⁹⁵Ag in the p1/2–g9/2 shell model with a surface delta force

⁹⁵Ag is modelled as nine protons and ten neutrons outside an inert ⁷⁶Sr core, in the finite basis of the orbits 1p1/2 and 0g9/2 at ε = 0 and 0.9 MeV. They interact only through the surface delta force −4πA δ(Ω₁₂), with all radial integrals set to 1 and A = 0.3 MeV for pairs of isospin 0 and 0.2 MeV for isospin 1. Bound the ground-state energy E, the lowest of 1,028 levels.

After allowing for any numerical error, bounds are rounded outwards (lower ones down, upper ones up). Gaps come from the printed numbers.

Diagonal elements of the interaction V, in MeV:
p1/2–p1/2, J = 0, 1: −0.20, −0.30
p1/2–g9/2, J = 4, 5: −0.60, −0.33 (T = 0) and 0, −0.18 (T = 1)
g9/2–g9/2, J = 0…9: −1.00, −0.77, −0.24, −0.34, −0.13, −0.27, −0.07, −0.30, −0.04, −0.54
Between J = 0 pairs in p1/2, g9/2, V ≈ [−0.20, −0.45; −0.45, −1.00].

Average over all determinants of protons (p1/2)² (g9/2)⁷, neutrons (p1/2)² (g9/2)⁸. Pair counts times means of the unrounded V, isospin 0 then 1, are 3·(−0.3000) + 3·(−0.2000) for p1/2–p1/2, 15·(−0.4500) + 45·(−0.1000) for p1/2–g9/2 and 30.8·(−0.4091) + 74.2·(−0.1111) for g9/2–g9/2. With Σε = 13.5, this centroid gives E ≤ −20.09.

H is the sum over 171 pairs of V + (ε₁ + ε₂)/18, whose lowest eigenvalues, with their (J, T), are at least −1.118 (0⁺, 1), −0.884 (1⁺, 0), −0.551 (4⁻, 0) and −0.445 (9⁺, 0). So E ≥ 171·(−1.118) ≥ −191.18. By Sasaki's bound one pair state holds at most (19 − 1)/2 = 9 pairs, so filling the multiplets gives E ≥ 27·(−1.118) + 27·(−0.884) + 81·(−0.551) + 36·(−0.445) ≥ −114.71.

Minimizing ⟨H⟩ over two-body density matrices that obey necessary conditions gives a lower bound. Coupled to good angular momentum, the matrix has 18 entries, with ⟨T²⟩ ≥ 3/4. D, Q and G require ⟨O†O⟩ ≥ 0 for O = aa, a†a† and a†a, and T1 and T2 require ⟨O†O + OO†⟩ ≥ 0 for a†a†a† and a†a†a, in blocks labelled by the rank, parity and isospin of O. Where a row's optimum clearly violates a block not yet imposed, one is named.
conditions | blocks, largest size | E ≥ | gap | violated eigenvalue | time
D | 14, 2 | −191.16 | 7503% | G(1⁺, 0): −15 | 8 ms
DQ | 28, 2 | −29.44 | 316% | G(1⁺, 0): −0.68 | 20 ms
DG | 38, 2 | −24.10 | 78% | Q(1⁺, 0): −0.15 | 20 ms
DQG | 52, 2 | −23.51 | 52% | T2(5/2⁺, 1/2): −0.071 | 30 ms
+T1 | 93, 5 | −23.51 | 52% | T2(5/2⁺, 1/2): −0.071 | 60 ms
+T2 | 140, 16 | −23.03 | 31% | – | 0.1 s
From above, Hartree–Fock (0.1 s) gives −21.47 and diagonalization in the better parity sector (541 states, 0.1 s) gives −22.34. So −23.03 ≤ E ≤ −22.34 MeV, with the lower bound from the +T2 row, whose own certificate isn't printed. Gaps to that upper bound are shares of 2.25 MeV, the trial state's gain below the centroid.

In the trial state, the DQG certificate's squares make up its gap of 1.17 MeV (G 79%, Q 21%). Of its 24 G blocks, these matter most. Listed, from unrounded values, are the lowest eigenvalue at the DQ optimum, the MeV lost if the block is dropped, its squares' value in the trial state, and the main transitions in its leading square.
block | eigenvalue | loss | value | transitions
(1⁺, 0) | −0.68 | 0.46 | 0.12 | 96% g9/2→g9/2
(5⁻, 0) | −0.48 | 0.25 | 0.07 | 83% g9/2→p1/2, 17% p1/2→g9/2
(3⁺, 0) | −0.68 | 0.19 | 0.12 | 100% g9/2→g9/2
(1⁺, 1) | −0.08 | 0.13 | 0.30 | 63% g9/2→g9/2, 37% p1/2→p1/2
(5⁺, 0) | −0.68 | 0.12 | 0.26 | 100% g9/2→g9/2
(7⁺, 0) | −0.68 | 0.0098 | 0.05 | 100% g9/2→g9/2

The orbits' occupations (uncertified), and the number of pairs in the fullest J = 0 isotriplet, with I the total spin:
optimum | p1/2 | g9/2 | pairs | ⟨I²⟩
DQ | 3.53 | 15.47 | 11.71 | −337.6
DQG | 3.83 | 15.17 | 4.11 | 0.6
+T1 | 3.83 | 15.17 | 4.11 | 0.6
+T2 | 3.82 | 15.18 | 3.85 | 1.3
Hartree–Fock | 4.00 | 15.00 | 3.00 | 33.2
diagonalization | 3.87 | 15.13 | 3.44 | 24.8

Neighbouring nuclei, with the same H, have these two lower bounds and upper bound:
nucleus | DQG | +T2, proton number fixed exactly | E ≤
⁹³Ag | −19.59 | −18.66 | −18.03
⁹⁴Ag | −21.69 | −20.96 | −20.34
⁹⁵Ag | −23.51 | −22.96 | −22.34
⁹⁶Ag | −25.23 | −24.57 | −23.91
For ⁹⁵Ag itself, fixing the proton number sharpens the result to E ≥ −22.96 MeV. Removing a neutron from ⁹⁵Ag changes E by 1.38 to 2.62 MeV. E(⁹⁴Ag) + E(⁹⁶Ag) − 2E(⁹⁵Ag) is between −0.85 and 1.67, which leaves its sign open.